Casimir bounds for a Heisenberg magnet on an infinite diamond chain

Site i has spin sᵢ and spin vector Sᵢ (ħ = 1). H is the sum of h over all shifts of the site numbers by multiples of 3. Enclose the ground-state energy per cell, e₀, for
  (a) h = 2S₁·S₂ + 2S₁·S₃ + 2S₂·S₃ + 3S₂·S₄ + 3S₃·S₄, with all spins 1/2
  (b) h = −S₁·S₂ − S₁·S₃ + 2S₂·S₃ + 2S₂·S₄ + 2S₃·S₄, with all spins 1/2

Bounds are rounded outwards (lower ones down, upper ones up). Percentages come from the rounded numbers as printed.

(a) Giving each term its own lowest eigenvalue, e₀ ≥ −9. Larger blocks can do better, and the addition of angular momenta solves some of them. Translates of a term count as the same term.

If the spins of two groups of sites add up to p ≥ q, the scalar product of their spin vectors is at least −q(p + 1). Allowing stars (a site with some of its neighbours), write h as the sum of the left sides in
  2S₄·(S₂ + S₃ + S₅ + S₆) ≥ −2·(1/2)·3 = −3
  S₂·(S₃ + S₄) ≥ −(1/2)·2 = −1
  S₃·(S₂ + S₄) ≥ −1
The shared terms add up: 2 + 1 = 3 for S₂·S₄, S₃·S₄; 1 + 1 = 2 for S₂·S₃. So e₀ ≥ −5.

Over all pairs of a group with total spin S, Σ Sᵢ·Sⱼ = [S(S+1) − Σ sᵢ(sᵢ+1)]/2. Allowing fully connected groups, write h as the sum of the left sides in
  (3/2)S₄·(S₂ + S₃ + S₅ + S₆) ≥ −(3/2)·(1/2)·3 = −9/4
  (1/2)[S₁·S₂ + S₁·S₃ + S₂·S₃] ≥ (1/2)(3/4 − 3·(3/4))/2 = −3/8
  (3/2)[S₂·S₃ + S₂·S₄ + S₃·S₄] ≥ (3/2)(3/4 − 3·(3/4))/2 = −9/8
Here 3/2 + 3/2 = 3 for S₂·S₄, S₃·S₄; 3/2 + 1/2 = 2 for S₁·S₂, S₁·S₃; 1/2 + 3/2 = 2 for S₂·S₃. So e₀ ≥ −15/4 = −3.75. Allowing bipartite blocks (two groups with every bond between them) gains nothing.

For an upper bound, take the state, repeated every six sites, with
  S₂ + S₃ (spin 1) and S₁ + S₄ (spin 1) coupled to spin 0, with scalar product −2
  the singlet S₅·S₆ = −3/4
In a group of sites at its largest spin p, Sᵢ acts as sᵢ/p times the group's spin, and an inner bond gives sᵢsⱼ. A bond between separate factors of the state gives ⟨Sᵢᶻ⟩⟨Sⱼᶻ⟩. Two cells give e₀ ≤ [2·(−1/2) + 2·(−1/2) + 2·(1/4) + 3·(−1/2) + 3·(−1/2) + 2·(−3/4)]/2 = −3.

Hence −3.75 ≤ e₀ ≤ −3, a gap of 25% of the trial energy's depth below the spectrum's mean (at 0). A ring of 12 sites gives −3.209 (uncertified).

(b) Term by term, e₀ ≥ −5.

Allowing stars, write h as the sum of the left sides in
  −S₁·S₂ ≥ −1/4
  −S₁·S₃ ≥ −1/4
  S₄·(S₂ + S₃) ≥ −1
  S₂·(S₃ + S₄) ≥ −1
  S₃·(S₂ + S₄) ≥ −1
Here 1 + 1 = 2 for S₂·S₄, S₃·S₄, S₂·S₃. So e₀ ≥ −7/2 = −3.5.

Allowing fully connected groups, write h as the sum of the left sides in
  −S₁·S₂ ≥ −1/4
  −S₁·S₃ ≥ −1/4
  2[S₂·S₃ + S₂·S₄ + S₃·S₄] ≥ 2(3/4 − 3·(3/4))/2 = −3/2
So e₀ ≥ −2. Allowing bipartite blocks gains nothing.

For an upper bound, take the state, repeated every six sites, with
  S₂ + S₃ (spin 1) and S₄ coupled to spin 1/2 up, with scalar product −1 and ⟨S₂ᶻ⟩ = ⟨S₃ᶻ⟩ = 1/3, ⟨S₄ᶻ⟩ = −1/6
  the singlet S₅·S₆ = −3/4
  S₁ᶻ = 1/2
The moments follow from a rule: if spins p and q are coupled to total spin S with Sᶻ = S, the first has the mean z component [S(S+1) + p(p+1) − q(q+1)]/(2S + 2). Two cells give e₀ ≤ [−(1/2)·(1/3) − (1/2)·(1/3) + 2·(1/4) + 2·(−1/2) + 2·(−1/2) + 2·(−3/4)]/2 = −5/3 ≤ −1.6666.

Hence −2 ≤ e₀ ≤ −1.6666, a gap of 20% of the trial energy's depth below the spectrum's mean (at 0). A ring of 12 sites gives −1.791.